The saturation field of the spin-1 XXZ J₁–J₂ chain with biquadratic exchange

Each site n ∈ ℤ has a spin Sₙ of length 1 (ħ = 1), and

H = H₀ − h Sᶻ_total, with H₀ = Σₙ [SˣₙSˣₙ₊₁ + SʸₙSʸₙ₊₁ + 0.5 (SᶻₙSᶻₙ₊₁ + SˣₙSˣₙ₊₂ + SʸₙSʸₙ₊₂) + 0.25 SᶻₙSᶻₙ₊₂ − (Sₙ·Sₙ₊₁)²].

Bracket h_sat, the least h at which the polarized state is a ground state.

Bounds and percentage ranges are rounded outwards (lower ends down, upper ends up). Excesses come from the printed numbers.

The polarized state has ⟨H₀⟩ = 0.5 × 1 + 0.25 × 1 − 1 = −0.25 per site. A magnon (one spin lowered by a step) of momentum k costs h + T(k), with T(k) = −1.5 + 2 cos k + cos 2k.

With u = cos k, h + T = h + 2u² + 2u − 2.5. This is h + 1.5 at k = 0 and h − 2.5 at k = π. Over all k, the largest root in h occurs at cos k = −1/2. Below it a magnon lowers the energy, so h_sat ≥ h₁ = 3, where h + T = 2(u + 0.5)².

N magnons that change H₀ by E prove h_sat ≥ −E/N. A site named twice is lowered twice. On Bloch sums of the magnon pairs S₁S₁, S₁S₂, S₁S₄ and S₁S₅ with momentum 0, H₀ changes by [[−7, 4, 0, 0], [4, −2.5, 1, 0], [0, 1, −3, 2], [0, 0, 2, −3]], with lowest level at most −9.3842, so h_sat ≥ 4.6921, above h₁. Each row below limits the span from the first magnon to the last, in sites, which cramps the larger N.

N | greatest span | states | momentum | mean span | h_sat ≥ | above h₁?
2 | 48 | 49 | 0 | 0.3 | 4.6923 | yes
3 | 24 | 324 | 0.67π | 12.4 | 4.1153 | yes
4 | 12 | 430 | 0 | 7.2 | 4.6498 | yes
5 | 8 | 378 | 0.85π | 6.5 | 4.0671 | yes
6 | 6 | 216 | 0 | 5.3 | 4.0044 | yes

The two magnons favour S₁S₁ (73%), S₁S₂ (26%) and S₁S₄ (0.79%), with the rest spread over other configurations.

From above, H is the sum of the translates of

K = (1/2) (Sˣ₁Sˣ₂ + Sʸ₁Sʸ₂ + Sˣ₂Sˣ₃ + Sʸ₂Sʸ₃ + Sˣ₁Sˣ₃ + Sʸ₁Sʸ₃) + (1/4) (Sᶻ₁Sᶻ₂ + Sᶻ₂Sᶻ₃ + Sᶻ₁Sᶻ₃) − (1/2) [(S₁·S₂)² + (S₂·S₃)²] − h[(1/3) (Sᶻ₁ + Sᶻ₂ + Sᶻ₃)],

whose polarized state lies below all its states with 1, 2, 3 and 4 magnons beyond h ≈ 3.000, 5.349, 3.629 and 2.674 respectively (no larger number needs more than the highest of these), so h_sat ≤ 5.349. Longer runs of sites, and added terms that cancel between translates, give these upper bounds:

cluster | equal shares | best terms added | excess over 4.6923 | time
S₁S₂S₃ | 5.349 | 4.849 | 3.3% | 0.04 s
S₁…S₄ | 5.497 | 4.809 | 2.5% | 0.07 s
S₁…S₅ | 5.499 | 4.714 | 0.46% | 0.2 s

So 4.6923 ≤ h_sat ≤ 4.714, which exceeds h₁ by 56.4 to 57.2%. The lower bound comes from the row with N = 2 and greatest span 48, and the upper from the row S₁…S₅, by separate certificates that are not printed.

With coupling g on (Sₙ·Sₙ₊₁)², and 2, 3 and 4 magnons kept within spans of only 32, 16 and 10 sites, which can understate or hide their binding:

g | h₁ | reached at | from 2 to 4 magnons | best upper bound on S₁…S₅
−0.25 | 3 | cos k = −1/2 | not needed | 3.0001
−0.5 | 3 | cos k = −1/2 | 3.4779 (N = 2) | 3.5179
−1.5 | 3 | cos k = −1/2 | 5.9301 (N = 2) | 5.9445
−2 | 3 | cos k = −1/2 | 7.1735 (N = 2) | 7.1843
−3 | 3 | cos k = −1/2 | 9.6664 (N = 2) | 9.6735